Partition function of an Ising antiferromagnet on a small-world ring

Spins σ = ±1 on sites a to m have H = −ΣJσσ′ over 20 bonds.
J = −1: ab, ad, am, bc, bj, cd, ch, de, di, dm, ef, fg, gh, gk, hi, hj, ij, jk, kl, lm
Bound ln Z at kT = 2.

Bounds are rounded outwards (lower ones down, upper ones up), and the gaps between them come from the printed numbers.

As a trial state, keep only the tree ad, bc, cd, ch, de, di, fg, gh, hj, jk, kl, lm. Correlations multiply along it, with t = tanh(1/2) = 0.4621, so the other bonds' J⟨σσ⟩ are: ab via dc, t³; am via dchjkl, t⁷; bj via ch, t³; dm via chjkl, −t⁶; ef via dchg, t⁵; gk via hj, t³; hi via cd, t³; ij via dch, −t⁴. Gibbs–Bogoliubov adds (4t³ − t⁴ + t⁵ − t⁶ + t⁷)/T to 13 ln 2 + 12 ln cosh(1/2), so ln Z ≥ 10.634. Retuning the tree's correlations gives 10.766, with bc moving most, to −0.74.

If a random tree contains each bond with probability ρ, then H is the mean of tree models with couplings J/ρ, and convexity bounds ln Z from above. With the two trees
ab, ad, ch, de, di, dm, ef, gh, hi, hj, jk, lm
ad, am, bc, bj, cd, de, fg, gk, hj, ij, kl, lm
equally likely, ln Z ≤ 13 ln 2 + 8 ln cosh(1) + 4 ln cosh(1/2) ≤ 12.962. Over all 16,289 spanning trees, ρ is the effective resistance: it runs from about 0.45 on hj to about 0.76 on de. The unrounded values give 12.821.

Any n sites can hold Σρ ≤ n − 1, and within that limit the best ρ evens out |J|/ρ. Taking the densest part each time, and then contracting it, gives the bonds among a, b, c, d, h, i, j, m, with Σ|J| = 12 for seven tree bonds; then gh, gk, jk, kl, lm, with Σ|J| = 5 for three tree bonds; then de, ef, fg, with Σ|J| = 3 for two tree bonds. So ln Z ≤ 13 ln 2 + 7 ln cosh(6/7) + 3 ln cosh(5/6) + 2 ln cosh(3/4) ≤ 12.775, whatever the signs.

Splitting Z by the relative signs of some spins merges them into one, which feels the sum of their fields. Each line bounds one branch's ln Z with its own best ρ, after any constant ΣJσσ′/T among the merged spins.
a = m: field −b − 2d − l; −1/2 + 12 ln 2 + ln cosh(1) + 5 ln cosh(9/10) + 3 ln cosh(5/6) + 2 ln cosh(3/4) ≤ 11.507
a = −m: field −b + l; 1/2 + 12 ln 2 + 5 ln cosh(4/5) + 6 ln cosh(3/4) ≤ 11.822
a = m = c: field −2b − 3d − h − l; −1/2 + 11 ln 2 + ln cosh(3/2) + 4 ln cosh(1) + 3 ln cosh(5/6) + 2 ln cosh(3/4) ≤ 11.1713
a = m = −c: field −d + h − l; −1/2 + 11 ln 2 + 7 ln cosh(11/14) + 2 ln cosh(3/4) + ln cosh(1/2) ≤ 9.7306
a = −m = c: field −2b − d − h + l; 1/2 + 11 ln 2 + ln cosh(1) + 4 ln cosh(7/8) + 3 ln cosh(5/6) + 2 ln cosh(3/4) ≤ 11.3829
a = −m = −c: field d + h + l; 1/2 + 11 ln 2 + 7 ln cosh(11/14) + 2 ln cosh(3/4) + ln cosh(1/2) ≤ 10.7306
The table sums Z over these branches and those of further splits, giving each its own retuned tree for the lower bound. The spins are picked greedily for the upper bound, in an untimed search. Gaps are relative to ln Z − 13 ln 2, which by enumeration is 2.314.
spins merged | ln Z ≥ | ln Z ≤ | gap | time
am | 10.800 | 12.370 | 68% | 0.1 s
amc | 10.897 | 12.308 | 61% | 0.3 s
amci | 11.060 | 12.171 | 48% | 0.4 s
amcij | 11.142 | 11.712 | 25% | 0.6 s
amcijl | 11.217 | 11.497 | 12% | 0.8 s
amcijlg | 11.268 | 11.426 | 6.8% | 1 s
amcijlge | 11.324 | 11.325 | 0.043% | 0.3 s

Of two rings of 3 bonds, all are frustrated; of four rings of 4 bonds, none is frustrated. Enumeration gives the levels −16 (×2), −14 (×6), −12 (×30), −10 (×114), … and ln Z = 11.325. Bethe's choice ρ = 1 gives 11.413, which the bounds already show to be too high. At other temperatures, without branching, ln Z is bounded as follows.
T | tree ≥ | exact | reweighted ≤
8 | 9.10 | 9.16 | 9.28
4 | 9.39 | 9.61 | 10.03
1 | 17.16 | 17.33 | 21.12
1/2 | 32.74 | 32.75 | 40.71